A particle in a convex quadrilateral

The vertices are A(0, 0), B(3, 1), C(4, 2) and D(1, 3). Bound the lowest eigenvalue λ of the continuum −∇² with hard walls.

Bounds are rounded outwards (lower ones down, upper ones up), and mean energies are rounded up. Gaps and errors come from the printed bounds.

Each side has a linear function d that vanishes on it, and a point's distance from it is d/|∇d|.

side | function | length | value at (3/2, 3/2) | length/distance
AB | d₁ = 3y − x | √10 | 3 | 10/3
BC | d₂ = y + 2 − x | √2 | 2 | 1
CD | d₃ = 10 − x − 3y | √10 | 4 | 5/2
DA | d₄ = 3x − y | √10 | 3 | 10/3

The area is S = 6, the perimeter P = 10.901, and the last column adds up to Q = 10.167. As 5d₁ + 4d₃ + 3d₄ = 40, the inradius is R ≤ 40/(5√10 + 4√10 + 3√10) ≤ 1.055. With j = 2.4048255… the first zero of J₀, the classical inequalities for convex regions give:

name | inequality | bound
Hersch | λ ≥ (π/2R)² | 2.216
Makai | λ ≥ (πP/4S)² | 2.036
Faber–Krahn | λ ≥ πj²/S | 3.028
Pólya–Szegő | λ ≤ j²Q/2S | 4.900
Pólya | λ ≤ (πP/2S)² | 8.145

Next, |∇ψ|² = (∂yψ)² + (∂xψ)². The longest chords in these directions are (8/3)×(0, 1) (between D and (1, 1/3)) and (10/3)×(1, 0) (between C and (2/3, 2)). On a chord t×v, the squared derivative along v costs at least π²/t², so λ ≥ π²(9/64 + 9/100) ≥ 2.276.

Barta's bound is the infimum of −∇²φ/φ for a positive φ. With φ = d₁ d₃ d₄ that ratio is

16/(d₁d₃) + 12/(d₁d₄).

Exact Bernstein coefficients on 12 triangles show it to be at least 2.44. At (1.6, 1.8), where d = (3.8, 2.2, 3, 3), it is 2.456. This bound is below Faber–Krahn's.

Crouzeix–Raviart elements prove λ₂ ≥ 7.66, so Temple's bound is mean − variance/(7.66 − mean). The trial states are d₁d₂d₃d₄ times a polynomial. The mean energy and variance below belong to the polynomial that is best for Temple, and Rayleigh's upper bound has its own.

degree | terms | mean | variance | Temple | Rayleigh | gap/Rayleigh | time
0 | 1 | 4.256 | 9.494 | 1.466 | 4.256 | 66% | 6 ms
1 | 3 | 4.0671 | 6.734 | 2.192 | 4.060 | 46% | 9 ms
2 | 6 | 3.981 | 2.053 | 3.422 | 3.860 | 11% | 10 ms
4 | 15 | 4.276 | 1.963 | 3.695 | 3.826 | 3.4% | 20 ms
6 | 28 | 4.433 | 2.11 | 3.779 | 3.820 | 1.1% | 30 ms
8 | 45 | 4.4244 | 2.043 | 3.792 | 3.8172 | 0.66% | 60 ms

Lehmann–Goerisch with 471 quintic finite-element functions gives 3.815370 ≤ λ ≤ 3.815371. Measured from the latter, Temple's error at degree 8 is about 13 times Rayleigh's. At B, with 153.4°, ψ grows as r^1.17, but these polynomials as r².